Lowest level of a polyomino of 16 squares with free and hard walls

· · · A ·
B C D E ·
F G H I J
K L M N ·
· · O P ·

In the union of these 16 unit squares, a particle has the energy ∫|∇ψ|² + ∮αψ², so that ∂ψ/∂n + αψ = 0 on the boundary. Here α = ∞ (hard, ψ = 0) along the left of O and the left of A; and α = 0 (free, or Neumann) on every other wall. Bound the lowest eigenvalue λ, in the continuum. How does λ respond to a change of one wall?

Bounds are rounded outwards (lower ones down, upper ones up). Gaps come from the printed bounds.

Along a straight run of squares, the energy per unit probability is at least the lowest level of an interval with the same length and end coefficients.

direction | runs | length | α at the ends | level ≥
along x | A | 1 | 0, ∞ | 2.467
along x | BCDE, KLMN | 4 | 0, 0 | 0
along x | FGHIJ | 5 | 0, 0 | 0
along x | OP | 2 | 0, ∞ | 0.616
along y | AEINP | 5 | 0, 0 | 0
along y | BFK, CGL | 3 | 0, 0 | 0
along y | DHMO | 4 | 0, 0 | 0
along y | J | 1 | 0, 0 | 0

No square's two runs are cheaper than B's, so slicing gives only λ ≥ 0.

From above, try a piecewise bilinear ψ with these corner values:

 ·  ·  ·  0  1  ·
19 17 13  0  4  ·
18 17 12  9  8 10
17 15 11  9  9 10
17 14  0  7  8  ·
 ·  ·  0  5  7  ·

Summed over A to P, ∫|∇ψ|² = (60 + 16 + 124 + 580 + 292 + 28 + 136 + 40 + 4 + 16 + 40 + 802 + 372 + 16 + 226 + 28)/6 = 1390/3 and ∫ψ² = (84 + 11350 + 7894 + 2866 + 1132 + 10114 + 6874 + 3802 + 2758 + 3088 + 8950 + 3976 + 1806 + 2458 + 436 + 1654)/36 = 34621/18. So λ ≤ 8340/34621 ≤ 0.2409.

Hersch's method gives each shared edge its own number p, and adds p∫ψ² over that edge to the energy on one side and −p∫ψ² on the other, which changes nothing in total. Each square then separates into intervals with these Robin coefficients at their ends (α at walls), and λ is at least the lowest square's level. The table gives each interval's two coefficients and its ground state, with rounded constants and coordinates measured within the square, and adds up the exact levels, each rounded down.

square | x ends: ground state | y ends: ground state | level ≥
A | (∞, 0): sin(πx/2) | (−1.4, 0): cosh(1.54(1−y)) | 2.467 − 2.360 = 0.107
B | (0, 0.09): cos(0.296x) | (0.02, 0): cos(0.141(1−y)) | 0.087 + 0.019 = 0.106
C | (−0.09, 0.19): cos(0.283x + 0.31) | (0.02, 0): cos(0.141(1−y)) | 0.080 + 0.019 = 0.099
D | (−0.19, 0.45): cos(0.401x + 0.44) | (−0.05, 0): cosh(0.225(1−y)) | 0.160 − 0.051 = 0.109
E | (−0.45, 0): cosh(0.725(1−x)) | (−0.21, 1.4): sin(0.796(1−y) + 0.52) | −0.527 + 0.633 = 0.106
F | (0, 0.1): cos(0.311x) | (0.03, −0.02): cos(0.0968y − 0.30) | 0.096 + 0.009 = 0.105
G | (−0.1, 0.16): cos(0.208x + 0.45) | (0.08, −0.02): cos(0.239y − 0.32) | 0.043 + 0.057 = 0.100
H | (−0.16, 0.14): cosh(0.207(1−x) + 0.82) | (0.1, 0.05): cos(0.384y − 0.25) | −0.043 + 0.147 = 0.104
I | (−0.14, −0.11): cosh(0.506(1−x) − 0.22) | (0.16, 0.21): cos(0.599y − 0.26) | −0.256 + 0.358 = 0.102
J | (0.11, 0): cos(0.326(1−x)) | (0, 0): 1 | 0.106
K | (0, 0.14): cos(0.366x) | (0, −0.03): cosh(0.174y) | 0.133 − 0.031 = 0.102
L | (−0.14, 0.4): cos(0.433x + 0.31) | (0, −0.08): cosh(0.287y) | 0.187 − 0.083 = 0.104
M | (−0.4, −0.09): cosh(0.734(1−x) − 0.12) | (1.06, −0.1): cos(0.800y − 0.92) | −0.540 + 0.639 = 0.099
N | (0.09, 0): cos(0.296(1−x)) | (0.21, −0.16): sin(0.127y + 0.54) | 0.087 + 0.016 = 0.103
O | (∞, −0.37): sin(1.29x) | (0, −1.06): cosh(1.25y) | 1.668 − 1.562 = 0.106
P | (0.37, 0): cos(0.573(1−x)) | (0, −0.21): cosh(0.475y) | 0.328 − 0.226 = 0.102

Hence λ ≥ 0.099, set by C and M. Subdividing tightens this. Each row below uses the optimal p on its grid for the lower bound, and Rayleigh–Ritz with piecewise biquadratic functions for the upper one. Graded parts grow as 1:3:5:… from both ends.

parts per side | numbers p | functions | lower | upper | gap/upper | time
1 | 22 | 79 | 0.104 | 0.191 | 46% | 7 ms
2 equal | 108 | 287 | 0.121 | 0.178 | 32% | 20 ms
4 graded | 472 | 1087 | 0.139 | 0.166 | 16% | 50 ms
8 graded | 1968 | 4223 | 0.149 | 0.162 | 8.0% | 0.2 s
16 graded | 8032 | 16639 | 0.1545 | 0.1593 | 3.0% | 0.9 s

With a single wall changed, the same two methods give these enclosures of λ, for seven of the twelve walls.

wall | α | lower | upper
left of A | ∞ → 0 | 0.0749 | 0.0778
left of O | ∞ → 0 | 0.0535 | 0.0557
top of J | 0 → ∞ | 0.1953 | 0.2025
bottom of OP | 0 → ∞ | 0.1745 | 0.1809
right of J | 0 → ∞ | 0.1839 | 0.1905
bottom of KL | 0 → ∞ | 0.2884 | 0.2933
top of A | 0 → ∞ | 0.1550 | 0.1617